Two-mode Rabi model: lowest level of a sector

A doublet (σz = ±1, σ₊ = σ₋† = |↑⟩⟨↓|) couples to untruncated oscillators a and b. In units of a's quantum,
H = a†a + b†b + 2.5σz + 0.3(ab + a†b†)(σ₊ + σ₋).
Enclose the lowest energy E among the states that H connects to |0,0,↓⟩ (no quanta in a, none in b).

Bounds and percentage ranges are rounded outwards (lower ends down, upper ends up). Gaps, misses and percentage errors come from the printed numbers.

abσ₊ annihilates |0,0,↓⟩, and a†b†σ₊ and a†b†σ₋ alternately generate |0,0,↓⟩, |1,1,↑⟩, |2,2,↓⟩, |3,3,↑⟩, |4,4,↓⟩, …. In this chain d(n) = ⟨n|H|n⟩ and β(n) = ⟨n−1|H|n⟩², counting sites from 0.
|2j,2j,↓⟩: d(2j) = 2j + 2j − 2.5 = 4j − 2.5, β(2j) = 0.09(2j)².
|2j+1,2j+1,↑⟩: d(2j+1) = (2j+1) + (2j+1) + 2.5 = 4j + 4.5, β(2j+1) = 0.09(2j+1)².
Thus d = −2.5, 4.5, 1.5, 8.5, 5.5, 12.5, 9.5, 16.5, … and β = 0, 0.09, 0.36, 0.81, 1.44, 2.25, 3.24, 4.41, ….

For any weight q > 0, a link can lower the energy by at most qψ(n)² + (β/q)ψ(n−1)², by a completed square. So H ≥ diag R, with R(n) = d(n) − q(n) − β(n+1)/q(n+1) and q(0) = 0. The weights q(2j) = 1.6(2j) and q(2j+1) = 1.6(2j+1) give
R(2j) = 4j − 2.5 − 1.6(2j) − 0.05625(2j+1) = 0.6875j − 2.55625,
R(2j+1) = 4j + 4.5 − 1.6(2j+1) − 0.05625(2j+2) = 0.6875j + 2.7875.
So R = −2.55625, 2.7875, −1.86875, 3.475, −1.18125, … and E ≥ R(0) = −2.55625.

Now keep sites 0 to 3 exact. Beyond site 3, R(n) ≥ R(4) = −1.18125 ≥ x = −2.5132, so there the pivots of H − x, eliminated inwards by p(n) = d(n) − x − β(n+1)/p(n+1), are at least q(n). From q(4) = 6.4, rounding down:
p(3): 11.0132 − 1.44/6.4 → 10.7882
p(2): 4.0132 − 0.81/10.7882 → 3.9381
p(1): 7.0132 − 0.36/3.9381 → 6.9217
p(0): 0.0132 − 0.09/6.9217 → 0.0001
All are positive, so E ≥ −2.5132. The state ψ = (200, −9, 1) has Σψ² = 40082 and Σdψ² = −100000 + 364.5 + 1.5 = −99634, and the links subtract 2(1800√0.09 + 9√0.36) ≥ 1090.8, so ⟨H⟩ ≤ (−99634 − 1090.8)/40082 ≤ −2.5129.

The coupling lowers the level by S = d(0) − E ≈ 0.0130. Each row is a separate certificate, whose pivots keep more digits than the worked ones.
last site kept | lower (pivots) | upper (chain cut there) | gap/S | time
1 | −2.51305 | −2.51283 | 0.017 | 4 ms
2 | −2.5130070 | −2.5129995 | 5.8e-4 | 4 ms
3 | −2.513002805 | −2.513002737 | 5.2e-6 | 4 ms

The bound −2.55625 misses by 333% of S, of which 23% is ⟨R⟩ − R(0) and 77% the dropped squares. Uncertified, ⟨a†a⟩ ≈ 0.00196, ⟨b†b⟩ ≈ 0.00196 and ⟨σz⟩ ≈ −0.996.

Second-order perturbation theory about site 0 gives −2.5 − 0.09/7 ≈ −2.5128571, which is too high by 1.1% of S. Fourth order adds (0.09/7²)(0.09/7 − 0.36/4) ≈ −0.0001417, and the sum, −2.5129988, is too high by 0.030% to 0.031% of S. Without the odd links (rotating-wave approximation) the lowest level is the unpaired |0,0,↓⟩, at −2.5, which is too high by 100% of S.

With the couplings scaled by λ, new round weights, and the miss and S taken from each row's upper bound:
λ | bound from the least R | E | its miss/S
0.25 | −2.503750 | [−2.500805, −2.500804] | 366%
0.5 | −2.51500 | [−2.50323, −2.50322] | 366%
1.5 | −2.6350 | [−2.5297, −2.5296] | 356%
2 | −2.7250 | [−2.5540, −2.5539] | 317%
3 | −3.148 | [−2.632, −2.631] | 395%